Rotational levels of ¹¹B¹²⁷I up to J = 80

For the ¹Σ⁺ state of ¹¹B¹²⁷I, let ρ = r/(2.141 Å) > 0 be the scaled bond length and z = 1 − 1/ρ. At rotational quantum number J, in cm⁻¹,

H_J = 0.363(−d²/dρ² + J(J + 1)/ρ²) + V, V = 231200z² − 230000z³ − 94000z⁴ − 183000z⁵ + 4300000z⁶.

The constant B = 0.363 belongs to the reduced mass 10.13 u. V was fitted to CCSD(T)/def2-TZVPP energies from 1.88 to 2.58 Å (rms error 2 cm⁻¹ about its unrounded minimum) and made to keep a single well outside that range; the rounded numbers define H_J.

Bound the lowest eigenvalue E(J) for J ≤ 80, and the rotational constant B₀ = 0.363⟨1/ρ²⟩ of the J = 0 state. All claims are about this model, not about experiment.

Bounds, including the coefficients of linear ones, the range of B₀'s percentage change and any figure marked "at least", are rounded outwards (lower ones down, upper ones up). Gaps and percentages come from the printed numbers.

By Sturm's theorem V ≥ 181800(z − 0.00026)² − 0.06 for all z < 1. The right side is Kratzer's potential, 181800/ρ² − 363505.5/ρ + 181705.4. Its 1/ρ² term joins the centrifugal one, leaving a Coulomb problem at any J. With g = 181800/0.363 = 500826.446 and n = ½ + √(g + (J + ½)²),

E(J) ≥ 181800·0.99974²·(1 − g/n²) − 0.06.

At J = 0, n = 708.191102 and E ≥ 256.5; at J = 80, n = 712.754657 and E ≥ 2572.6. The curve 181000z², also under V and with its own g = 498622.590, gives a lower bound β on the next level when n is raised by 1.

Trial functions ρ^p exp(−bρ) have rational moments. For J = 0 take p = 797.75 and b = 796, so that (1595.5 − k)⟨zᵏ⁺¹⟩ = (3.5 − 2k)⟨zᵏ⟩ + k⟨zᵏ⁻¹⟩ and ⟨z⟩ = 0.00219, ⟨z²⟩ = 0.000629220, ⟨z³⟩ = 2.56×10⁻⁶, ⟨z⁴⟩ = 1.18×10⁻⁶, ⟨z⁵⟩ = 3.08×10⁻⁹ and ⟨z⁶⟩ = 3.70×10⁻⁹. The kinetic energy is 0.363·796²/1594.5 = 144.247 and ⟨V⟩ = 145.476 − 0.588 − 0.111 − 0.001 + 0.016. The sum ε, rounded up below, is an upper bound, and with the variance σ² Temple's lower bound is ε − σ²/(β − ε).

J | Kratzer's bound | p | b | ε | σ² | β | Temple's bound
0 | 256.5 | 797.75 | 796 | 289.04 | 79.1 | 766.6 | 288.87
20 | 408.4 | 797.3 | 795 | 440.83 | 79.1 | 917.9 | 440.66
40 | 848.3 | 793.8 | 790 | 880.60 | 81.0 | 1356.2 | 880.42
60 | 1571.9 | 792.3 | 786 | 1605.00 | 79.4 | 2077.1 | 1604.82
80 | 2572.6 | 789.8 | 780 | 2608.51 | 78.2 | 3073.9 | 2608.33

At J = 80 the gap between the bounds, relative to the rotational energy 2319, is 1.5% with Kratzer's curve (200 ms) and 0.0078% with Temple's (80 ms, given β). Mixing in the powers ρ^(p−2) to ρ^(p+2) gives [2608.460894, 2608.460964], or 3.0×10⁻⁶% (4 ms, given β, p and b), and with ρ^(p−4) to ρ^(p+4) the gap is 4.3×10⁻⁸% (8 ms). Those nine functions give 288.994014 ≤ E(0) ≤ 288.994015, 440.780959 ≤ E(20) ≤ 440.780960, 880.545252 ≤ E(40) ≤ 880.545253, 1604.948234 ≤ E(60) ≤ 1604.948235 and 2608.460953 ≤ E(80) ≤ 2608.460954.

H_J is linear in λ = J(J + 1), so E is a minimum of linear functions and concave in λ. It lies above the chord from λ = 0 to 6480, and below the line given by the J = 0 trial function, whose ⟨1/ρ²⟩ is 1592²/(1595.5·1594.5). For all 81 values of J at once,

288.994 + 0.357942λ ≤ E(J) ≤ 289.04 + 0.361636λ.

At J = 40 (λ = 1640) this reads 876.01888 ≤ E ≤ 882.12304. The chord loses 4.5 there, against 32 for Kratzer's curve.

B₀ is the slope at λ = 0, so it lies between the slopes of the chords on either side. The operator is just as well defined for the unphysical λ = ±¼. Thirteen functions give E ≥ 288.903605199 at λ = −¼, E ≤ 288.994014466 at 0 and E ≥ 289.084423661 at ¼, so 0.36163678 ≤ B₀ ≤ 0.36163707. Zero-point motion thus changes the rotational constant of ¹¹B¹²⁷I by −0.3756% to −0.3754%. Dunham's first-order estimate, with ω = 2√(0.363·231200) and a₁ = −230000/231200 − 2, is B + 3B²(1 + a₁)/ω = 0.36163900, too high by at least 1.9×10⁻⁶.

Concavity also makes the rigid rotor E(0) + B₀λ an upper bound. Its certified excess, beside the usual centrifugal estimate (0.363²/231200)λ², is:

J | excess | estimate
20 | [0.10050, 0.10063] | 0.100537
40 | [1.53308, 1.53356] | 1.532898
60 | [7.6363, 7.6375] | 7.63462
80 | [23.9393, 23.9413] | 23.93180

At J = 80 the estimate is too low by at least 0.0074.

Gaps and ratios use the printed bounds unless stated. Intermediate decimals and uncertified values are each rounded from full precision.